Masses 1 and 5 with charges 2 and 1 in a 3D trap, at coupling 0.2

In the 3D continuum (ħ = 1), with no exchange symmetry imposed,
H = p₁²/2 + p₂²/10 + r₁² + r₂²/2 + 0.4/r₁₂.
Bound the lowest energy E.

Final and intermediate bounds are rounded outwards (lower ones down, upper ones up), with their coefficients rounded in the safe direction. Gaps come from the printed bounds.

1. No repulsion. Dropping the positive repulsion leaves independent oscillators, so E ≥ (3/2)(√2 + √5/5) ≥ 2.7921.

2. Tangents. By convexity in r², g/r ≥ 3g/(2d) − gr²/(2d³):
d = 1.4: 0.4/r₁₂ ≥ 0.42857 − 0.146r₁₂²/2
The potential is then at least 0.42857 + Σ Kᵢⱼrᵢ·rⱼ/2, with K = [1.854, 0.146; 0.146, 0.854].

3. A sum of squares. For symmetric B and the mass matrix M, Σ ‖(∇ⱼ + (Br)ⱼ)ψ‖²/(2mⱼ) ≥ 0 says that the kinetic energy plus r·BM⁻¹Br/2 is at least (3/2)Σ Bᵢᵢ/mᵢ. B = [1.35, 0.08; 0.08, 2.04] leaves
K − BM⁻¹B = [0.03022, 0.00536; 0.00536, 0.01528],
which is diagonally dominant, hence nonnegative. Dropping it, E ≥ 0.42857 + (3/2)(1.35 + 2.04/5) ≥ 3.0655.

4. A Gaussian trial state. In exp(−r·Cr/20), ⟨pᵢ²⟩ = 0.15Cᵢᵢ, and each Cartesian component has the covariance 5C⁻¹. A component of rᵢⱼ has the variance σ² = 5(C⁻¹ᵢᵢ + C⁻¹ⱼⱼ − 2C⁻¹ᵢⱼ), and ⟨1/rᵢⱼ⟩ = √(2/π)/σ. Take C = [13, 1; 1, 20], whose leading minors are 13, 259, with C⁻¹ = [20, −1; −1, 13]/259.
Kinetic energy: 0.075(13 + 20/5) = 1.275
Trap: (15/2)(2·20 + 13)/259 ≤ 1.53475
Repulsion: √(103.6/π)·(0.4/√35) ≤ 0.38827
So E ≤ 1.275 + 1.53475 + 0.38827 ≤ 3.1981.

Result: 3.0655 ≤ E ≤ 3.1981. The gap is 32.7% of the trial energy's rise above step 1, 0.406.

Second case. With no exchange symmetry imposed,
H = p₁²/2 + p₂²/10 + r₁² + r₂²/2 + 1/r₁₂.

1. No repulsion. Dropping the positive repulsion leaves independent oscillators, so E ≥ (3/2)(√2 + √5/5) ≥ 2.792.

2. Tangents. By convexity in r², g/r ≥ 3g/(2d) − gr²/(2d³):
d = 1.5: 1/r₁₂ ≥ 1 − 0.297r₁₂²/2
The potential is then at least 1 + Σ Kᵢⱼrᵢ·rⱼ/2, with K = [1.703, 0.297; 0.297, 0.703].

3. A sum of squares. B = [1.3, 0.18; 0.18, 1.82] leaves
K − BM⁻¹B = [0.00652, −0.00252; −0.00252, 0.00812],
which is diagonally dominant, hence nonnegative. Dropping it, E ≥ 1 + (3/2)(1.3 + 1.82/5) = 3.496.

4. A Gaussian trial state. Take C = [13, 2; 2, 17], whose leading minors are 13, 217, with C⁻¹ = [17, −2; −2, 13]/217.
Kinetic energy: 0.075(13 + 17/5) = 1.23
Trap: (15/2)(2·17 + 13)/217 ≤ 1.6245
Repulsion: √(86.8/π)·(1/√34) ≤ 0.9015
So E ≤ 1.23 + 1.6245 + 0.9015 = 3.756.

Result: 3.496 ≤ E ≤ 3.756. The gap is 27.0% of the trial energy's rise above step 1, 0.964.

Third case. With no exchange symmetry imposed,
H = p₁²/2 + p₂²/10 + r₁² + r₂²/2 + 2/r₁₂.

1. No repulsion. As in the last case.

2. Tangents. By convexity in r², g/r ≥ 3g/(2d) − gr²/(2d³):
d = 1.7: 2/r₁₂ ≥ 1.7647 − 0.408r₁₂²/2
The potential is then at least 1.7647 + Σ Kᵢⱼrᵢ·rⱼ/2, with K = [1.592, 0.408; 0.408, 0.592].

3. A sum of squares. B = [1.25, 0.26; 0.26, 1.61] leaves
K − BM⁻¹B = [0.01598, −0.00072; −0.00072, 0.00598],
which is diagonally dominant, hence nonnegative. Dropping it, E ≥ 1.7647 + (3/2)(1.25 + 1.61/5) ≥ 4.122.

4. A Gaussian trial state. Take C = [12, 3; 3, 14], whose leading minors are 12, 159, with C⁻¹ = [14, −3; −3, 12]/159.
Kinetic energy: 0.075(12 + 14/5) = 1.11
Trap: (15/2)(2·14 + 12)/159 ≤ 1.8868
Repulsion: √(63.6/π)·(2/√32) ≤ 1.5908
So E ≤ 1.11 + 1.8868 + 1.5908 ≤ 4.588.

Result: 4.122 ≤ E ≤ 4.588. The gap is 25.9% of the trial energy's rise above step 1, 1.796.